Lehmann's bounds on two ¹A₁ levels of Li₂H⁵⁺ (isosceles triangle with apex angle 90°, R = 2 bohr)

Two electrons move in the continuum around fixed nuclei: Li(1) and Li(2) are each a distance R from H, at an angle of 90°, where R = 2. In atomic units Ĥ = h₁ + h₂ + 1/r₁₂, with h = −∇²/2 − 3/r_Li(1) − 1/r_H − 3/r_Li(2). Energies omit the nuclear repulsion, 2·3/2 + 9/2.828 ≈ 6.182. The point group is C2v, with Li(1) at (0, 1.41, −0.20), H at (0, 0, 1.21) and Li(2) at (0, −1.41, −0.20). In the sector ¹A₁ (totally symmetric), the levels are E₀ ≤ E₁ ≤ …, with each multiplet counted once. Enclose the lowest few together.

Energy bounds are rounded outwards (lower ones and ρ down, upper ones up), and certified gaps are rounded up. The height above E₀ and its percentage come from the printed bounds.

The states of h below −1.53 are counted by the eigenvalues above 1 of its Birman–Schwinger kernel. Expanding that in 1518 Sturmians, with a bound on the rest, shows that eigenvalue number 18 is at most 0.974, so there are only 17: 8×a₁ + 4×b₂ + 4×b₁ + a₂. Gaussian orbitals |i⟩ approximate those, and 3×b₂ + a₂ + 3×a₁ + b₁ more allow for correlation. Bounds on their residuals prove h ≥ Σ eᵢ|i⟩⟨i| − 1.53(1 − P), where P projects on all 25. These are the main ones used below, with their radius about the centre of charge, their mean inverse distance from each kind of centre (which shows where they sit) and their e:

orbital | √⟨r²⟩ | ⟨1/r_Li(1)⟩ | ⟨1/r_H⟩ | e
1a₁ | 1.50 | 1.66 | 0.51 | −6.091
1b₂ | 1.52 | 1.69 | 0.51 | −6.063
2a₁ | 1.33 | 0.67 | 1.13 | −3.501
3a₁ | 1.67 | 0.62 | 0.62 | −2.890
2b₂ | 2.0 | 0.62 | 0.61 | −2.503
4a₁ | 2.5 | 0.54 | 0.42 | −2.353
3b₂ | 2.7 | 0.57 | 0.36 | −2.241

Without repulsion a configuration has its bare energy, the sum of its e. A state with an electron outside P is only known to lie above −6.091 − 1.53 = −7.621, a ceiling on every bound from these orbitals. Bazley's projection restores part of the repulsion: by Cauchy–Schwarz, 1/r₁₂ is at least the operator that is (Q r₁₂ Q)⁻¹ on a set Q of configurations and 0 elsewhere, so that replacement lowers every level.

Alone in Q, a configuration is lifted by 1/⟨r₁₂⟩, which is less than its true ⟨1/r₁₂⟩, while the others stay at their bare energies. The lowest few are:

sector | configuration | bare | ⟨r₁₂⟩ | bare + 1/⟨r₁₂⟩ | ⟨1/r₁₂⟩
¹A₁ | (1a₁)² | −6.091 − 6.091 = −12.182 | 1.785 | −11.62 | 1.10
¹A₁ | (1b₂)² | −6.063 − 6.063 = −12.126 | 1.793 | −11.57 | 1.13
¹A₁ | 1a₁ 2a₁ | −6.091 − 3.501 = −9.592 | 1.909 | −9.07 | 0.679
¹A₁ | 1a₁ 3a₁ | −6.091 − 2.890 = −8.981 | 2.030 | −8.49 | 0.640
¹A₁ | 1b₂ 2b₂ | −6.063 − 2.503 = −8.566 | 2.272 | −8.13 | 0.632
¹A₁ | 1a₁ 4a₁ | −6.091 − 2.353 = −8.444 | 2.632 | −8.06 | 0.539
¹A₁ | 1b₂ 3b₂ | −6.063 − 2.241 = −8.304 | 2.723 | −7.94 | 0.565

That projection supplies a ρ ≤ Eₙ. Take the lowest n Ritz functions ψ of K correlated Gaussians, with upper bounds λ and residuals r = (Ĥ − λ)ψ. If their matrix of (Ĥ − x)(Ĥ − ρ) has k negative eigenvalues, then at least k levels lie between x and ρ, so Eₙ₋ₖ > x. That is Lehmann's bound. Even with half its kinetic energy, h is certified to stay above −12.8. So with T the electrons' kinetic energy and any s > 0, Ĥ + c ≥ (T + s)/2 for c = 25.6 + s/2. Dividing the product by Ĥ + c gives a weighted bound, in which (ρ + c)μ takes the place of ‖r‖² when x is near λ, for a certified μ ≥ 2⟨r|(T + s)⁻¹|r⟩. For comparison, "one by one" estimates the gap from applying that to single functions from the top down, each taking as its ρ the better of the result for the level above and Bazley's bound on it.

¹A₁ has 11·12/2 (a₁⊗a₁) + 7·8/2 (b₂⊗b₂) + 5·6/2 (b₁⊗b₁) + 2·3/2 (a₂⊗a₂) = 112 configurations. With Q made from the lowest orbitals:

orbitals | size of Q | E₀ ≥ | E₁ ≥ | E₂ ≥
1 | 1 | −12.126 | −11.622 | −9.592
2 | 2 | −11.803 | −10.792 | −9.592
3 | 4 | −11.802 | −10.776 | −9.046
4 | 7 | −11.800 | −10.772 | −9.044
6 | 10 | −11.800 | −10.767 | −9.036
9 | 18 | −11.798 | −10.747 | −9.032
13 | 35 | −11.797 | −10.730 | −9.012
17 | 57 | −11.797 | −10.728 | −9.011
21 | 79 | −11.795 | −10.701 | −9.005
25 | 112 | −11.794 | −10.614 | −8.995

Take n = 2, ρ = −8.995, s = 5 and c = 28.1. In brackets is each Ritz value's gap to its weighted lower bound, with both rounded outwards:

K | λ₀ | λ₁ | seconds
8 | −11.737 (0.701) | −10.386 (1.430) | 0.5
16 | −11.778 (0.054) | −10.428 (0.268) | 1
32 | −11.7811 (0.0088) | −10.438 (0.034) | 2.2
64 | −11.7815 (0.0015) | −10.4396 (0.0038) | 7.0
128 | −11.781658 (0.000085) | −10.43975 (0.00040) | 21
256 | −11.781662 (0.000016) | −10.439768 (0.000065) | 75

At K = 256, the certified gaps compare with the estimates from the matrix's diagonal alone:

level | ‖r‖²/(ρ − λ) | unweighted gap | μ(ρ + c)/(ρ − λ) | weighted gap | one by one
E₀ | 0.414/2.786662 ≈ 0.15 | 0.15 | 2.21×10⁻⁶·19.105/2.786662 ≈ 1.5×10⁻⁵ | 0.000016 | 2.9×10⁻⁵
E₁ | 0.394/1.444768 ≈ 0.27 | 0.28 | 4.79×10⁻⁶·19.105/1.444768 ≈ 6.3×10⁻⁵ | 0.000065 | 6.3×10⁻⁵

level | leading configurations (uncertified) | best enclosure | height above E₀
E₀ | (1a₁)² 52%, (1b₂)² 47% | [−11.781678, −11.781662] | —
E₁ | (1b₂)² 50%, (1a₁)² 45% | [−10.439833, −10.439768] | [1.341829, 1.341910] (±0.0030%)